Handy–Bessis bounds for the well 2x¹² + 3x¹⁰

A particle on the whole line has H = p² + V, with V = 2x¹² + 3x¹⁰ and ħ = 2m = 1. Bound the lowest level, E₀.

Bounds, including derived ones, are rounded outwards (lower ones down, upper ones up). Widths come from the printed numbers, and keep two significant digits.

The lowest state has no node, so μₜ = ∫xᵗψ dx are the moments of a positive measure. For a test function h, (H − E)h = R with
  R = −h″ + (2x¹² + 3x¹⁰ − E)h.
At E = E₀, ∫Rψ dx = 0. Taking h = xᵗ for even t gives
  2μₜ₊₁₂ + 3μₜ₊₁₀ − Eμₜ − t(t − 1)μₜ₋₂ = 0
With μ₀ = 1, in terms of E, μ₂, μ₄, μ₆, μ₈ and μ₁₀,
  μ₁₂ = 0.5E − 1.5μ₁₀
  μ₁₄ = 1 − 0.75E + 0.5Eμ₂ + 2.25μ₁₀
  μ₁₆ = −1.5 + 1.125E + 6μ₂ − 0.75Eμ₂ + 0.5Eμ₄ − 3.375μ₁₀
  μ₁₈ = (36 − 27E − 144μ₂ + 18Eμ₂ + 240μ₄ − 12Eμ₄ + 8Eμ₆ + 81μ₁₀)/16
  μ₂₀ = (−108 + 81E + 432μ₂ − 54Eμ₂ − 720μ₄ + 36Eμ₄ + 896μ₆ − 24Eμ₆ + 16Eμ₈ − 243μ₁₀)/32

Their Hankel matrix must be positive. For instance,
  μ₈μ₁₂ − μ₁₀² = 0.5Eμ₈ − μ₁₀² − 1.5μ₁₀μ₈ ≥ 0
  μ₁₀μ₁₄ − μ₁₂² = −0.25E² + μ₁₀ + 0.75Eμ₁₀ + 0.5Eμ₁₀μ₂ ≥ 0
Where that fails, some h has R > 0, which the integral above forbids at E₀. At E = 1,
  h = x⁴ − 6x² + 9.3
  h″ = 12x² − 12
  R = 2x¹⁶ − 9x¹⁴ + 0.6x¹² + 27.9x¹⁰ − x⁴ − 6x² + 2.7
R is positive, with minimum 0.26 at x ≈ ±0.695. As h > 0 too, the local energy E + R/h exceeds E, and E₀ > 1 (Barta).
At E = 2.3,
  h = x⁶ − 10x⁴ + 35x² − 31
  h″ = 30x⁴ − 120x² + 70
  R = 2x¹⁸ − 17x¹⁶ + 40x¹⁴ + 43x¹² − 93x¹⁰ − 2.3x⁶ − 7x⁴ + 39.5x² + 1.3
R is positive, with minimum 1.3 at x = 0. Here h changes sign at x ≈ ±1.15. Kept only where h < 0, so that hR < 0, the test function is a trial state of energy below E, so E₀ < 2.3.
The table has the best bounds found as more moments are used, each with an exactly checked h. Diagonalization guides the search for E. The interval's width is relative to the first excitation energy, E₁ − E₀ ≈ 5.01.

moments up to | largest parity block | E₀ | width | seconds
x¹² | 4 | ≥ −0.1 | — | 0.03
x¹⁴ | 4 | ≥ −0.1 | — | 0.03
x¹⁶ | 5 | ≥ 1.1 | — | 0.03
x²⁰ | 6 | [1.61, 1.89] | 0.056 | 0.04
x²⁴ | 7 | [1.65, 1.733] | 0.017 | 0.05
x²⁸ | 8 | [1.7030, 1.720] | 0.0034 | 0.06
x³² | 9 | [1.7055, 1.7088] | 6.6×10⁻⁴ | 0.08
x⁴⁰ | 11 | [1.70782, 1.707939] | 2.4×10⁻⁵ | 0.1

Any positive factor may multiply both the measure and the test function, which changes the recursion. With moments up to x²⁰, and factors scaled to the diagonalized state's size:

factor | E₀ | width
exp(−0.5x²) | [1.64, 1.98] | 0.068
exp(−1.3x²) | [1.52, 1.91] | 0.078
exp(−3x²) | [1.45, 1.89] | 0.088
exp(−0.6x⁴) | [1.678, 1.87] | 0.038
exp(−1.4x⁴) | [1.62, 1.92] | 0.060
exp(−3x⁴) | [−513.1, 2.7] | 100

With the factor exp(−0.6x⁴),
  R = −h″ + 4.8x³h′ + (2x¹² + 3x¹⁰ − 5.76x⁶ + 7.2x² − E)h
  2μₜ₊₁₂ + 3μₜ₊₁₀ − 5.76μₜ₊₆ + 2.4(2t + 3)μₜ₊₂ − Eμₜ − t(t − 1)μₜ₋₂ = 0
At E = 1.67,
  h = x⁸ − 4.7x⁶ + 7.5x⁴ − 8.9x² + 10.6
  h′ = 8x⁷ − 28.2x⁵ + 30x³ − 17.8x
  h″ = 56x⁶ − 141x⁴ + 90x² − 17.8
  R = 2x²⁰ − 6.4x¹⁸ + 0.9x¹⁶ − 1.06x¹⁴ + 21.572x¹² + 34.2x¹⁰ − 119.606x⁸ + 88.793x⁶ − 21.045x⁴ + 1.183x² + 0.098
R is positive, with minimum 0.024 at x ≈ ±0.455. Also h > 0, so E₀ > 1.67.
At E = 1.74,
  h = x¹⁰ − 10x⁸ + 40x⁶ − 61.3x⁴ + 74.3x² − 85.6
  h′ = 10x⁹ − 80x⁷ + 240x⁵ − 245.2x³ + 148.6x
  h″ = 90x⁸ − 560x⁶ + 1200x⁴ − 735.6x² + 148.6
  R = 2x²² − 17x²⁰ + 50x¹⁸ − 8.36x¹⁶ + 22.3x¹⁴ − 123.5x¹² − 361.452x¹⁰ + 939.432x⁸ − 634.864x⁶ + 154.902x⁴ − 10.002x² + 0.344
R is positive, with minimum 0.15 at x ≈ ±0.206. Here h changes sign at x ≈ ±1.36, so E₀ < 1.74.

moments up to | E₀ with this factor | width | seconds
x¹² | ≥ −0.1 | — | 0.02
x¹⁴ | [−0.1, 2.9] | 0.60 | 0.03
x¹⁶ | [1.1, 2.9] | 0.36 | 0.04
x²⁰ | [1.678, 1.87] | 0.038 | 0.05
x²⁴ | [1.700, 1.730] | 0.0060 | 0.06
x²⁸ | [1.7048, 1.7086] | 7.6×10⁻⁴ | 0.07
x³² | [1.70782, 1.7086] | 1.6×10⁻⁴ | 0.08
x⁴⁰ | [1.707906, 1.707923] | 3.4×10⁻⁶ | 0.1

Perturbation theory about the oscillator 36x², whose lowest state is exp(−3x²), multiplies that state by 1 + h₁ + h₂ + …, with
  h₁ = (824365x² − 10150x⁴ − 16240x⁶ − 20880x⁸ − 22272x¹⁰ − 7680x¹²)/552960
Its partial sums, of the terms as rounded, compare with the best bounds on E₀ as follows.

order | energy term | sum | (sum − nearer bound)/(E₁ − E₀)
0 and 1 | ≈ 3.018 | 3.018 | 0.26
2 | ≈ −0.708 | 2.310 | 0.12
3 | ≈ −0.296 | 2.014 | 0.061
4 | ≈ −0.657 | 1.357 | −0.070
5 | ≈ 45.935 | 47.292 | 9.1
6 | ≈ −10090.658 | −10043.366 | −2000

Let E* be the lowest level for odd states. With test functions x exp(−0.6x⁴) h,
  R = −h″ + (4.8x³ − 2x⁻¹)h′ + (2x¹² + 3x¹⁰ − 5.76x⁶ + 12x² − E)h
  2μₜ₊₁₂ + 3μₜ₊₁₀ − 5.76μₜ₊₆ + 2.4(2t + 5)μₜ₊₂ − Eμₜ − t(t + 1)μₜ₋₂ = 0
  μ₁₂ = 0.5E − 6μ₂ + 2.88μ₆ − 1.5μ₁₀
  μ₁₄ = 3 − 0.75E + 9μ₂ + 0.5Eμ₂ − 10.8μ₄ − 4.32μ₆ + 2.88μ₈ + 2.25μ₁₀
  μ₁₆ = −4.5 + 1.125E − 3.5μ₂ − 0.75Eμ₂ + 16.2μ₄ + 0.5Eμ₄ − 9.12μ₆ − 4.32μ₈ − 0.495μ₁₀
At E = 6.66,
  h = x⁸ − 4.4x⁶ + 7.5x⁴ − 9.13x² + 8.2
  h′ = 8x⁷ − 26.4x⁵ + 30x³ − 18.26x
  h″ = 56x⁶ − 132x⁴ + 90x² − 18.26
  R = 2x²⁰ − 5.8x¹⁸ + 1.8x¹⁶ − 1.52x¹⁴ + 14.354x¹² + 31.8x¹⁰ − 133.5912x⁸ + 144.072x⁶ − 62.358x⁴ + 9.2058x² + 0.168
R is positive, with minimum 0.033 at x ≈ ±0.675. Also h > 0, so E* > 6.66.
At E = 6.8,
  h = x¹⁰ − 9x⁸ + 29x⁶ − 44.6x⁴ + 52.8x² − 46.8
  h′ = 10x⁹ − 72x⁷ + 174x⁵ − 178.4x³ + 105.6x
  h″ = 90x⁸ − 504x⁶ + 870x⁴ − 535.2x² + 105.6
  R = 2x²² − 15x²⁰ + 31x¹⁸ − 7.96x¹⁶ + 23.64x¹⁴ − 42.24x¹² − 343.904x¹⁰ + 830.272x⁸ − 671.152x⁶ + 225.76x⁴ − 28.64x² + 1.44
R is positive, with minimum 0.19 at x ≈ ±0.760. Here h changes sign at x ≈ ±1.40, so E* < 6.8.
Moments up to x⁴⁰ put E* in [6.722814, 6.722858], and E* − E₀ in [5.014891, 5.014952].